Freezing one spin at a time: a lower bound for a 16-site piece of the square lattice in the Hubbard model

The sites, with one orbital each, lie on a square grid:

 1   2   3   4
 5   6   7   8   9
        10  11  12
            13  14
            15  16

The 22 nearest-neighbour bonds are 1–2–3–4, 5–6–7–8–9, 10–11–12, 13–14, 15–16, 1–5, 2–6, 3–7, 4–8, 7–10, 8–11, 9–12, 11–13, 12–14, 13–15 and 14–16. The Hamiltonian is H = −t Σ hᵢⱼ + U Σ nᵢ↑nᵢ↓, where hᵢⱼ = Σσ (c†ᵢσ cⱼσ + h.c.) hops along a bond. Here t = 1 and U = 8, so energies are in units of t.

We bound E₀, the lowest energy of this finite lattice model with 14 electrons, from below using only 16×16 matrices.

Bounds are rounded outwards (lower ones down, upper ones up), unless marked “about”. Gaps and percentages come from the printed numbers.

The one-electron levels are ±3.012, ±2.474, ±1.876, ±1.252, ±1.066, ±0.559, ±0.525 and 0 (twice), so 14 free electrons close a shell below a gap of 0.525. Minimizing the one-body part and the interaction separately gives about −21.53. From above, the best determinant found, which breaks spin symmetry with |n↑ − n↓| up to 0.94, gives −7.328 and a matrix-product state of bond dimension 200 gives E₀ ≤ −9.665, a correlation energy of 2.337.

Every multiplet has a state with seven electrons of each spin. Write H = H↑ + H↓, where H↑ has the up spins' one-body terms and half of the interaction. The down electrons don't move in H↑ (a Falicov–Kimball model), so its minimum is found by freezing them on seven sites, raising those by 4, and filling the lowest seven levels. H↓ has the same minimum. There are 11,440 patterns, in 5,755 symmetry classes, and all were bounded in interval arithmetic in 0.4 s. These are the lowest eight and the highest two. A bond is cut if just one of its ends holds a frozen electron.

frozen on | equivalent patterns | bonds cut | moving electrons there | energy ≥
{1, 4, 5, 9, 12, 13, 16} | 2 | 12 | 0.40 | −5.9724
{1, 4, 5, 10, 12, 13, 16} | 2 | 14 | 0.42 | −5.9098
{1, 4, 5, 8, 10, 13, 16} | 2 | 13 | 0.42 | −5.8962
{1, 2, 4, 5, 9, 15, 16} | 2 | 9 | 0.35 | −5.8823
{1, 4, 5, 10, 13, 14, 15} | 2 | 10 | 0.37 | −5.8806
{1, 4, 5, 10, 13, 14, 16} | 2 | 10 | 0.37 | −5.8801
{1, 2, 4, 5, 9, 14, 15} | 2 | 12 | 0.40 | −5.8709
{1, 4, 5, 9, 10, 15, 16} | 1 | 10 | 0.34 | −5.8704
{2, 6, 7, 8, 11, 13, 14} | 1 | 12 | 0.53 | −4.4736
{2, 6, 7, 8, 10, 11, 13} | 2 | 9 | 0.41 | −4.4699

With {1, 4, 5, 9, 12, 13, 16} frozen, the filled levels are −2.630, −1.681, −0.939, −0.344, −0.198, −0.117 and −0.065, and the next is 1.184. Before rounding, the filled levels add up to the table's first energy, so E₀ ≥ 2×(−5.9724) = −11.9448. That closes 81% of the distance from −21.53 to the upper bound and leaves 98% of the correlation energy.

Nothing yet makes the frozen and the moving electrons share one density, as the two spins do at Sᶻ = 0 in any multiplet. Adding Σ wᵢ(nᵢ↑ − nᵢ↓) to H↑ and subtracting it from H↓ leaves H unchanged, and keeps the halves mirror images. A moving electron now pays wᵢ and a frozen one −wᵢ. The table gives mean densities per spin and site for the pattern above, each rounded on its own, and tuned values of w, with w₁ = 0.

equivalent sites | frozen | moving | trial state | w
1, 16 | 1 | 0.05 | 0.47 | 0
2, 14 | 0 | 0.77 | 0.45 | 0.06
3, 12 | 1/2 | 0.39 | 0.42 | 0.06
4, 9 | 1 | 0.05 | 0.43 | 0
5, 15 | 1/2 | 0.48 | 0.48 | 0
6, 13 | 1/2 | 0.40 | 0.45 | 0.05
7, 11 | 0 | 0.64 | 0.40 | 0.11
8 | 0 | 0.74 | 0.38 | 0.11
10 | 0 | 0.69 | 0.42 | 0

lowest patterns now | bonds cut | filled levels' sum ≥ | Σw over the pattern | energy ≥
{2, 5, 6, 10, 13, 14, 15} | 10 | −5.4651 | 0.22 | −5.6851
{3, 4, 7, 9, 10, 11, 12} | 8 | −5.3446 | 0.34 | −5.6846
{1, 2, 4, 6, 7, 9, 12} | 11 | −5.4038 | 0.28 | −5.6838
{1, 4, 5, 9, 12, 13, 16} | 12 | −5.5719 | 0.11 | −5.6819
{1, 2, 6, 10, 13, 14, 15} | 10 | −5.4608 | 0.22 | −5.6808
{1, 4, 5, 8, 10, 13, 16} | 13 | −5.5206 | 0.16 | −5.6806

So E₀ ≥ 2×(−5.6851) = −11.3702, and the gap shrinks by 25%, to 73% of the correlation energy. For other U and electron numbers N the same steps give:

U | N | a lowest pattern at w = 0 | bonds cut | E₀ ≥ | with tuned w | E₀ ≤ (determinant)
−4 | 14 | {1, 3, 6, 8, 10, 12, 15} | 19 | −39.856 | −39.819 | −36.642
0.5 | 14 | {1, 6, 9, 10, 13, 14, 15} | 13 | −20.185 | −20.099 | −19.983
2 | 14 | {1, 2, 6, 9, 10, 14, 15} | 13 | −17.043 | −16.866 | −15.394
4 | 14 | {1, 4, 5, 9, 12, 13, 16} | 12 | −14.418 | −14.161 | −11.026
16 | 14 | {1, 2, 4, 5, 9, 15, 16} | 9 | −10.286 | −9.623 | −5.793
8 | 8 | {1, 5, 9, 12} | 5 | −15.090 | −14.769 | −11.417
8 | 10 | {1, 5, 10, 15, 16} | 6 | −15.425 | −14.994 | −10.724
8 | 12 | {1, 4, 5, 10, 15, 16} | 8 | −14.294 | −13.703 | −9.437
8 | 16 | {2, 4, 5, 7, 9, 11, 14, 15} | 22 | −8.618 | −8.618 | −5.242
8 | 18 | {2, 5, 7, 8, 10, 11, 12, 13, 14} | 12 | 4.055 | 4.629 | 8.668
8 | 20 | {2, 3, 4, 6, 7, 8, 11, 12, 13, 14} | 8 | 17.706 | 18.297 | 22.563